A few dressed operators in place of all of T1 and T2: 4 electrons in 6 orbitals of the molecule [Na][AlH2] with its Al–H3 and Al–H4 bonds stretched to 3.15 Å

The molecule AlH₂Na (SMILES [Na][AlH2]), with its Al–H3 and Al–H4 bonds stretched from 1.60 to 3.15 Å. Bond lengths in Å: Na–Al 2.74. We keep 4 electrons in 6 atom-centred combinations of RHF/cc-pVDZ orbitals, and freeze the other 22. They are 1 = p(Al→H4), 2 = s(H4), 3 = sp(Na→Al), 4 = s(Al), 5 = sp(Na), 6 = px(Na).

H = Σ h_pq E_pq + ½ Σ (pq|rs)(E_pq E_rs − δ_qr E_ps), where E_pq = a_p†a_q + b_p†b_q, and a and b annihilate up and down electrons. Our bounds are for this finite model, defined by these rounded integrals, with h_pq = h_qp, (pq|rs) = (qp|rs) = (rs|pq) and all others zero. Repulsion integrals under 3 were replaced by their mean field. All energies are in millihartree.
h11 = −928, h22 = −955, h33 = −641, h44 = −1102, h55 = −478, h66 = −497, h12 = −37, h13 = −4, h14 = −55, h15 = 17, h23 = −25, h24 = 5, h25 = 12, h34 = −179, h35 = −52, h45 = 72
(11|11) = 329, (11|22) = 212, (11|33) = 174, (11|44) = 306, (11|55) = 112, (11|66) = 127, (22|22) = 580, (22|33) = 116, (22|44) = 154, (22|55) = 81, (22|66) = 90, (33|33) = 192, (33|44) = 201, (33|55) = 152, (33|66) = 163, (44|44) = 403, (44|55) = 131, (44|66) = 148, (55|55) = 220, (55|66) = 165, (66|66) = 172
(12|12) = 6, (13|13) = 13, (14|14) = 46, (34|34) = 5, (35|35) = 8, (36|36) = 26, (45|45) = 4, (56|56) = 22
(11|12) = −6, (11|13) = 15, (11|14) = 27, (11|25) = −4, (11|34) = 20, (11|35) = 4, (11|45) = −18, (22|12) = −8, (22|13) = 25, (22|14) = 22, (22|15) = −9, (22|23) = 3, (22|25) = −3, (22|34) = 7, (22|45) = −7, (33|12) = −4, (33|13) = −15, (33|14) = −12, (33|23) = −4, (33|34) = 12, (33|35) = 16, (33|45) = −11, (44|12) = −16, (44|13) = −6, (44|14) = −19, (44|15) = 4, (44|34) = 23, (44|35) = 7, (44|45) = −28, (55|13) = −12, (55|14) = −7, (55|15) = 4, (55|23) = −4, (55|25) = 4, (55|35) = 11, (55|45) = 5, (66|13) = −12, (66|14) = −8, (66|23) = −4, (66|34) = 4, (66|35) = 15, (66|45) = −4
(12|14) = 3, (13|14) = 16, (13|35) = −3, (14|15) = −5, (14|24) = −7, (14|45) = 3, (16|36) = −3, (34|45) = −3, (36|56) = 14

Can we bound the energy E of the lowest singlet to within 0.1 with a few well-chosen sums of cubic operators? The variational 2-RDM (two-electron reduced density matrix) lower bound, or bootstrap, is a semidefinite program. Its unknowns are the one- and two-body moments (expectation values), and it minimizes ⟨H⟩ under conditions that the true state meets. The moments that it finds, the minimizer, need not be those of any state. They can be taken real, and averaged over spin rotations and the changes of orbitals' signs that leave H unchanged. We start with the sum rules ⟨N⟩ = 4, ⟨E_pq N⟩ = 4⟨E_pq⟩ and ⟨S²⟩ = 0, and with ⟨O†O⟩ ≥ 0 for every O that removes two electrons (the P condition), adds two (Q) or moves one (G). The three-index conditions T1 and T2 are large, so we impose them only on a few chosen operators, such as eigenvectors of their matrices at the current minimizer. Each can give a separate inequality, or a row of a small matrix, which covers their combinations too. At each step we try further conditions, shortlist them by their results, and from that list keep the cheapest that meets the target, or else the cheapest that gains at least half as much as the best.

For orbital 1, say, α1 = a1†a1, β1 = b1†b1, α1′ = 1 − α1, n1 = E11, q1 = n1 − 1, S1 is its spin, and s1 and d1 project on single and double occupation. A configuration lists the number of electrons in each orbital. The upper bound comes from a trial state, here the lowest singlet eigenvector, at −2844.744. Its main configurations, with their weights rounded down, are 110200 36.2%, 111100 29.3%, 020200 10.7%, 021100 6.3%, 010210 4.7%, 112000 3.4%. Numbers are computed in floating point unless they are called proved. Proved bounds are rounded outwards. Unproved energies and gains can be off by 1 in their last digit, as we round them so that they add up. Working uses the printed numbers, an expectation value given without working uses the unrounded moments, and a 0 may be a small number rounded.

Step 1. P, Q and G give −2846.602, which leaves a gap of 1.858. We show a few of the moments, rounded, in units of 10⁻⁴. We mostly pick ones that differ a lot from the trial state's, or that a test below depends on.
moment | meaning | trial state | minimizer
q1q2 | excess electrons in p(Al→H4) times excess electrons in s(H4) | −2034 | −2053
S1·S3 | spin correlation of p(Al→H4) and sp(Na→Al) | 91 | 59
S1·S4 | spin correlation of p(Al→H4) and s(Al) | −114 | −66
S3·S4 | spin correlation of sp(Na→Al) and s(Al) | −2928 | −3021
E41² | a pair from p(Al→H4) to s(Al) | −368 | −546
E31E41 | electrons from p(Al→H4) to sp(Na→Al) and from p(Al→H4) to s(Al) | −163 | −314
E41E42 | electrons from p(Al→H4) to s(Al) and from s(H4) to s(Al) | 265 | 477
Against the trial state, the minimizer changes the terms of H that move no electrons by −1.03. Among the others, it saves most on moving a pair from p(Al→H4) to s(Al) (−0.82), then two electrons from p(Al→H4) to sp(Na→Al) and s(Al) (−0.48), then an electron from sp(Na→Al) to sp(Na) (−0.45).

Erdahl's T1 condition is ⟨O†O + OO†⟩ ≥ 0 for any sum O of products of three annihilators. The three-body terms cancel. T2 is like T1, but for products of a creator followed by two annihilators.
We count one eigenvector for each spin multiplet, and mark the quartets with a star. T1's lowest eigenvalues are −56, −49, −38, −33, −23, −23, −18, −15, −9.6, −5.2, −1.5, −1.1. T2's lowest eigenvalues are −92, −88, −83, −75, −70, −66, −61, −55*, −55, −55, −52, −46*. The lowest eigenvector of T2 begins 0.27 a3†b2a2 − 0.24 a2†b1a1 + 0.23 a3†b1a1 + 0.23 a5†b1a1 + 0.20 a5†b2a2. These terms carry 28% of its weight, and on their own give ⟨O†O + OO†⟩ = 708, so the small terms are what makes it negative.

To find the numbered tests, we scan thousands of simple three-index inequalities at the minimizer, and pick a few that it breaks, favouring short ones with a large estimated gain.

(1) This tests the amplitude for moving an electron from p(Al→H4) to sp(Na) with the T1 operators u = a1a2b2, v = a2b2a5 and w = a2a4b4, writing (u,v) for ⟨u†v + vu†⟩.
(u,u) = ⟨α1α2β2 + α1′α2′β2′⟩ = ⟨½ − ½ s2 + ½ q1q2⟩ = 5000 − ½(7905) + ½(−2053) = 21
(v,v) = ⟨α2β2α5 + α2′β2′α5′⟩ = ⟨½ − ½ q2 − ½ s2 + ½ q2n5⟩ = 5000 − ½(1462) − ½(7905) + ½(−56) = 288.5
(w,w) = ⟨α2α4β4 + α2′α4′β4′⟩ = ⟨½ − ½ s4 + ½ q2q4⟩ = 5000 − ½(4079) + ½(917) = 3419
(u,v) = ⟨−a5†a1 + a5†a1α2 + a5†a1β2⟩ = ⟨½ E51q2⟩ = ½(147) = 73.5
(u,w) = ⟨−a4†b4†b2a1⟩ = ⟨−½ E41E42⟩ = −½(477) = −238.5
(v,w) = ⟨−a5†b2†b4a4⟩ = ⟨−½ E24E54⟩ = −½(29) = −14.5
For O = 16u − 4v + w, (O,O) = 256(21) + 16(288.5) + 3419 − 128(73.5) + 32(−238.5) − 8(−14.5) = −3513, which is impossible. The trial state gives 3071. Mixing in 3513/6584 ≈ 53% of the trial state would repair it, so alone it can close at most that much of the gap.

T2′ extends T2 by letting each of its two squares add its own single annihilators, on any of the same orbitals, to O. Three sets in braces give the orbitals for each of O's three factors. Eigenvectors halfway to the trial state are taken at the mean of its moments and the minimizer's.
A condition's cost is its number of Lagrange multipliers: one for an equation or inequality, and r(r + 1)/2 for each spin block with r rows, which makes 2034 for P, Q and G. Its gain is the rise in the bound when we add it and solve again.
condition | cost | gain
lowest T1 eigenvector | 1 | 0.296
(1) alone | 1 | 0.117
10 lowest T1 eigenvectors as separate inequalities | 10 | 0.815
10 lowest T2 eigenvectors as separate inequalities | 10 | 0.813
10 lowest T2 eigenvectors as one matrix | 46 | 0.960
10 lowest T2 eigenvectors halfway to the trial state as one matrix | 46 | 1.249
10 lowest T1 eigenvectors as one matrix | 55 | 1.124
10 lowest T1 eigenvectors halfway to the trial state as one matrix | 55 | 1.353
20 lowest T2 eigenvectors as one matrix | 146 | 1.143
T2′ on the commutators [H, a_p] | 171 | 0.000
T1 on {1,4}{1,2,3}{2,3,4} | 181 | 0.977
We keep the 10 lowest T1 eigenvectors as separate inequalities, and the gap falls to 1.043.

Step 2.
moment | meaning | trial state | minimizer
n5 | electrons in sp(Na) | 795 | 869
s2 | s(H4) singly occupied | 7892 | 7918
S2·S5 | spin correlation of s(H4) and sp(Na) | −547 | −595
E41 | an electron from p(Al→H4) to s(Al) | 774 | 806
E51q2 | an electron from p(Al→H4) to sp(Na), times excess electrons in s(H4) | 168 | 178

T1's lowest eigenvalues are −23, −17, −15, −13, −8.7, −6.5, −4.0, −3.8, −2.3, −0.6, −0.6. T2's lowest eigenvalues are −33, −32, −30, −25, −24, −23, −22, −21*, −20, −18*, −18, −17. The lowest eigenvector of T2 begins 0.38 a3†b2a2 − 0.26 a2†b4a2 − 0.25 b2†b4b2 + 0.20 a2†a3b1 + 0.19 b2†b3b2. These terms carry 35% of its weight, and on their own give ⟨O†O + OO†⟩ = 1461.

(2) This tests the amplitude for moving an electron from p(Al→H4) to sp(Na) with the T1 operators u = a1a2b2, v = a2b2a5 and w = a2b3a4.
(u,u) = ⟨α1α2β2 + α1′α2′β2′⟩ = ⟨½ − ½ s2 + ½ q1q2⟩ = 28
(v,v) = ⟨α2β2α5 + α2′β2′α5′⟩ = ⟨½ − ½ q2 − ½ s2 + ½ q2n5⟩ = 306
(w,w) = ⟨α2β3α4 + α2′β3′α4′⟩ = ⟨¼ + ¼ q2q3 + ¼ q2q4 + ¼ q3q4 − ⅓ S2·S3 + ⅓ S2·S4 − ⅓ S3·S4⟩ = 2192
(u,v) = ⟨−a5†a1 + a5†a1α2 + a5†a1β2⟩ = ⟨½ E51q2⟩ = 89
(u,w) = ⟨a4†b3†b2a1⟩ = ⟨⅙ E31E42 + ⅓ E41E32⟩ = 150
(v,w) = ⟨a5†b2†b3a4⟩ = ⟨⅓ E23E54 + ⅙ E53E24⟩ = −11
For O = 14u − 4v − w, (O,O) = 196(28) + 16(306) + 2192 − 112(89) − 28(150) + 8(−11) = −1680, which is impossible. The trial state gives 1414.

To search for good orbitals for a type of condition, we estimate the gains of many choices, solve with up to three of the most promising, and list the best. Other candidates may just take the orbitals of a numbered test. In all we solve with 11 conditions, and list 10.
condition | cost | gain
lowest T2 eigenvector | 1 | 0.302
(2) with any coefficients | 6 | 0.041
10 lowest T1 eigenvectors as separate inequalities | 10 | 0.366
10 lowest T2 eigenvectors as separate inequalities | 10 | 0.460
11 lowest T1 eigenvectors as separate inequalities | 11 | 0.366
10 lowest T2 eigenvectors as one matrix | 39 | 0.589
10 lowest T1 eigenvectors as one matrix | 55 | 0.517
20 lowest T2 eigenvectors as one matrix | 146 | 0.679
T1 on {1,4}{1,2,3}{1,2,4} | 146 | 0.248
10 lowest T1 eigenvectors in one matrix with those kept | 210 | 0.693
We keep the 10 lowest T2 eigenvectors as separate inequalities, and the gap falls to 0.583.

Step 3. The unit is now 10⁻⁵.
moment | meaning | trial state | minimizer
d6 | px(Na) doubly occupied | 11 | 25
q2 | excess electrons in s(H4) | 14457 | 13772
s2 | s(H4) singly occupied | 78916 | 79769
S2·S6 | spin correlation of s(H4) and px(Na) | 0 | −10
E41 | an electron from p(Al→H4) to s(Al) | 7743 | 7989

T1's lowest eigenvalues are −131, −113, −99, −96, −68, −57, −20, −15, −8.7, −7.2, −0.6. T2's lowest eigenvalues are −231, −206, −187, −180, −158, −139, −139*, −127, −120, −119*, −111, −107*. The lowest eigenvector of T2 begins 0.29 a1†b2a2 − 0.20 a2†b4a4 − 0.20 a1†a4b2 − 0.20 a2†a4b1 + 0.19 a4†b1a1. These terms carry 24% of its weight, and on their own give ⟨O†O + OO†⟩ = 4231.

(3) This tests a diagonal element of T2 on s(H4) and px(Na), with u = b6†a2a6.
(u,u) = ⟨α2α6β6′ + α2′α6′β6⟩ = ⟨½ n6 − d6 + ⅔ S2·S6⟩ = ½(52) − 25 + ⅔(−10) ≈ −5.7, which is impossible. The trial state gives 0.

condition | cost | gain
T2 on {6}†{2}{6} | 4 | 0.002
10 lowest T1 eigenvectors as separate inequalities | 10 | 0.104
10 lowest T2 eigenvectors as separate inequalities | 10 | 0.119
11 lowest T1 eigenvectors as separate inequalities | 11 | 0.104
10 lowest T2 eigenvectors as one matrix | 39 | 0.206
10 lowest T2 eigenvectors halfway to the trial state as one matrix | 39 | 0.252
10 lowest T1 eigenvectors as one matrix | 55 | 0.237
10 lowest T2 eigenvectors in one matrix with those kept | 146 | 0.331
T2′ on the commutators [H, a_p] | 171 | 0.000
10 lowest T1 eigenvectors in one matrix with those kept | 210 | 0.306
We keep the 10 lowest T2 eigenvectors halfway to the trial state as one matrix, and the gap falls to 0.331.

Step 4.
moment | meaning | trial state | minimizer
d6 | px(Na) doubly occupied | 11 | 19
S2·S3 | spin correlation of s(H4) and sp(Na→Al) | −2767 | −3094
S2·S5 | spin correlation of s(H4) and sp(Na) | −5465 | −5874
S2·S6 | spin correlation of s(H4) and px(Na) | 0 | −8
E41 | an electron from p(Al→H4) to s(Al) | 7743 | 8020
Against the trial state, the minimizer changes the terms of H that move no electrons by −0.29. Among the others, it saves most on moving an electron from p(Al→H4) to s(Al) (−0.40), then an electron from s(Al) to sp(Na) (−0.21), then a pair from p(Al→H4) to s(Al) (−0.13).

T1's lowest eigenvalues are −114, −92, −64, −49, −33, −18, −10, −7.0, −5.9. T2's lowest eigenvalues are −158, −127, −116, −104, −99, −97, −95*, −88, −88*, −74, −66, −60*. The lowest eigenvector of T2 begins 0.45 a1†b2a2 − 0.31 a3†b2a2 − 0.25 a5†b2a2 + 0.19 a2†b4a2 + 0.18 a1†a2b1. These terms carry 43% of its weight, and on their own give ⟨O†O + OO†⟩ = 8968.

(4) This tests the amplitude for moving an electron from s(H4) to s(Al) with the T2 operators u = b6†a2a6 and v = b6†a4a6.
(u,u) = ⟨α2α6β6′ + α2′α6′β6⟩ = ⟨½ n6 − d6 + ⅔ S2·S6⟩ = ½(38) − 19 + ⅔(−8) ≈ −5.3, which is already impossible
(v,v) = ⟨α4α6β6′ + α4′α6′β6⟩ = ⟨½ n6 − d6 + ⅔ S4·S6⟩ = ½(38) − 19 + ⅔(2) ≈ 1.3
(u,v) = ⟨a4†a2α6 − a4†a2β6⟩ = ⟨−⅙ E42n6 − ⅓ E62E46⟩ = −⅙(−1) − ⅓(−5) ≈ 1.8
For O = 2u − v, (O,O) = 4(−5.3) + 1.3 − 4(1.8) = −27.1, which is impossible. The trial state gives 0.

condition | cost | gain
(4) with any coefficients | 3 | 0.002
9 lowest T1 eigenvectors as separate inequalities | 9 | 0.059
10 lowest T2 eigenvectors as separate inequalities | 10 | 0.069
20 lowest T2 eigenvectors as separate inequalities | 20 | 0.075
10 lowest T2 eigenvectors as one matrix | 39 | 0.094
9 lowest T1 eigenvectors as one matrix | 45 | 0.103
9 lowest T1 eigenvectors in one matrix with those kept | 190 | 0.135
10 lowest T2 eigenvectors in one matrix with those kept | 321 | 0.193
We keep the 9 lowest T1 eigenvectors as one matrix, and the gap falls to 0.228.

Step 5.
moment | meaning | trial state | minimizer
d6 | px(Na) doubly occupied | 11 | 17
n5 | electrons in sp(Na) | 7948 | 8991
S2·S5 | spin correlation of s(H4) and sp(Na) | −5465 | −6162
S2·S6 | spin correlation of s(H4) and px(Na) | 0 | −6
E41 | an electron from p(Al→H4) to s(Al) | 7743 | 8179

T1's lowest eigenvalues are −51, −50, −25, −21, −16, −8.9, −5.7, −2.6, −2.1. T2's lowest eigenvalues are −105, −92, −74, −62, −59*, −55, −50, −48*, −44, −40, −35, −33. The lowest eigenvector of T2 begins 0.46 a1†b2a2 + 0.39 b2†b2b1 − 0.28 b1†b2b1 − 0.25 a1†b2a1 + 0.24 a2†b1a1. These terms carry 56% of its weight, and on their own give ⟨O†O + OO†⟩ = 2272.

(5) This tests the amplitude for moving an electron from p(Al→H4) to s(H4) with the T2 operators u = b6†a2a6 and v = b6†a1a6.
(u,u) = ⟨α2α6β6′ + α2′α6′β6⟩ = ⟨½ n6 − d6 + ⅔ S2·S6⟩ = ½(34) − 17 + ⅔(−6) = −4, which is already impossible
(v,v) = ⟨α1α6β6′ + α1′α6′β6⟩ = ⟨½ n6 − d6 + ⅔ S1·S6⟩ = ½(34) − 17 + ⅔(5) ≈ 3.3
(u,v) = ⟨a2†a1α6 − a2†a1β6⟩ = ⟨−⅙ E21n6 − ⅓ E61E26⟩ = −⅙(−8) − ⅓(9) ≈ −1.7
For O = 3u + v, (O,O) = 9(−4) + 3.3 + 6(−1.7) ≈ −43, which is impossible. The trial state gives 0.

condition | cost | gain
lowest T1 eigenvector | 1 | 0.014
lowest T2 eigenvector | 1 | 0.021
(5) with any coefficients | 3 | 0.002
9 lowest T1 eigenvectors as separate inequalities | 9 | 0.024
10 lowest T2 eigenvectors as separate inequalities | 10 | 0.028
10 lowest T2 eigenvectors as one matrix | 39 | 0.043
9 lowest T1 eigenvectors as one matrix | 45 | 0.040
T1 on {1,2}{1,2,3}{2,3,4} | 146 | 0.003
10 lowest T2 eigenvectors in one matrix with those kept | 321 | 0.103
9 lowest T1 eigenvectors in one matrix with those kept | 406 | 0.088
We keep the 10 lowest T2 eigenvectors in one matrix with those kept, and the gap falls to 0.125.

Step 6.
moment | meaning | trial state | minimizer
d6 | px(Na) doubly occupied | 11 | 15
q1 | excess electrons in p(Al→H4) | −24102 | −23454
S1·S2 | spin correlation of p(Al→H4) and s(H4) | −51896 | −52376
S1·S6 | spin correlation of p(Al→H4) and px(Na) | 0 | 2
E43 | an electron from sp(Na→Al) to s(Al) | 83647 | 83842

T1's lowest eigenvalues are −21, −15, −8.7, −4.7, −3.2, −2.8, −2.5, −1.0. T2's lowest eigenvalues are −32, −29, −26, −22, −21*, −20, −13, −13*, −13, −12, −11, −11*. The lowest eigenvector of T2 begins 0.27 a2†b2a2 + 0.25 a4†b4a4 + 0.25 a4†b4a1 − 0.22 a1†b1a1 − 0.21 b1†b4b1. These terms carry 29% of its weight, and on their own give ⟨O†O + OO†⟩ = 11267.

(6) This tests the amplitude for moving an electron from p(Al→H4) to sp(Na→Al) with the T2 operators u = b6†b1a6 and v = b6†b3a6.
(u,u) = ⟨β1α6β6′ + β1′α6′β6⟩ = ⟨½ n6 − d6 − ⅔ S1·S6⟩ = ½(29) − 15 − ⅔(2) ≈ −1.8, which is already impossible
(v,v) = ⟨β3α6β6′ + β3′α6′β6⟩ = ⟨½ n6 − d6 − ⅔ S3·S6⟩ = ½(29) − 15 − ⅔(0) = −0.5, which is already impossible
(u,v) = ⟨b3†b1α6 − b3†b1β6⟩ = ⟨⅙ E31n6 + ⅓ E61E36⟩ = ⅙(7) + ⅓(−5) = −0.5
For O = 2u + v, (O,O) = 4(−1.8) + (−0.5) + 4(−0.5) = −9.7, which is impossible. The trial state gives 0.

We solve with 11 conditions, and list 10.
condition | cost | gain
lowest T1 eigenvector | 1 | 0.013
lowest T2 eigenvector | 1 | 0.016
(6) with any coefficients | 3 | 0.001
8 lowest T1 eigenvectors as separate inequalities | 8 | 0.020
10 lowest T2 eigenvectors as separate inequalities | 10 | 0.028
8 lowest T1 eigenvectors as one matrix | 36 | 0.027
10 lowest T2 eigenvectors as one matrix | 39 | 0.036
T1 on {2,4}{1,2,4}{1,3,4,5} | 328 | 0.012
8 lowest T1 eigenvectors in one matrix with those kept | 378 | 0.039
10 lowest T2 eigenvectors in one matrix with those kept | 564 | 0.054
We keep the 10 lowest T2 eigenvectors as separate inequalities, and the gap falls to 0.097.

These six additions cost 435, and meet the target. Leaving out each addition in turn would lose 0.000, 0.000, 0.000, 0.029, 0.117 and 0.028. So step 3's addition, the costliest that the target can spare, could now be dropped, which would save 39 and leave a gap of 0.097. For comparison, P, Q and G would leave 0.154 with all of T1 at a cost of 2695, or 0.002 with all of T2′ at a cost of 30201.

For the conditions that we kept, the Lagrange multipliers write H as a constant plus terms with nonnegative expectation values (a sum-of-squares certificate, too long to print). Rounding them and the trial state, checking in exact arithmetic and rounding the result outwards proves −2844.841 ≤ E ≤ −2844.743.
Evaluating the certificate in the trial state shows where the remaining gap is, rounded so as to add up: 0.009 in P, 0.007 in Q, 0.014 in G, 0.014 in step 4's addition, 0.035 in step 5's addition and 0.018 in step 6's addition. The other conditions have under 0.001 each.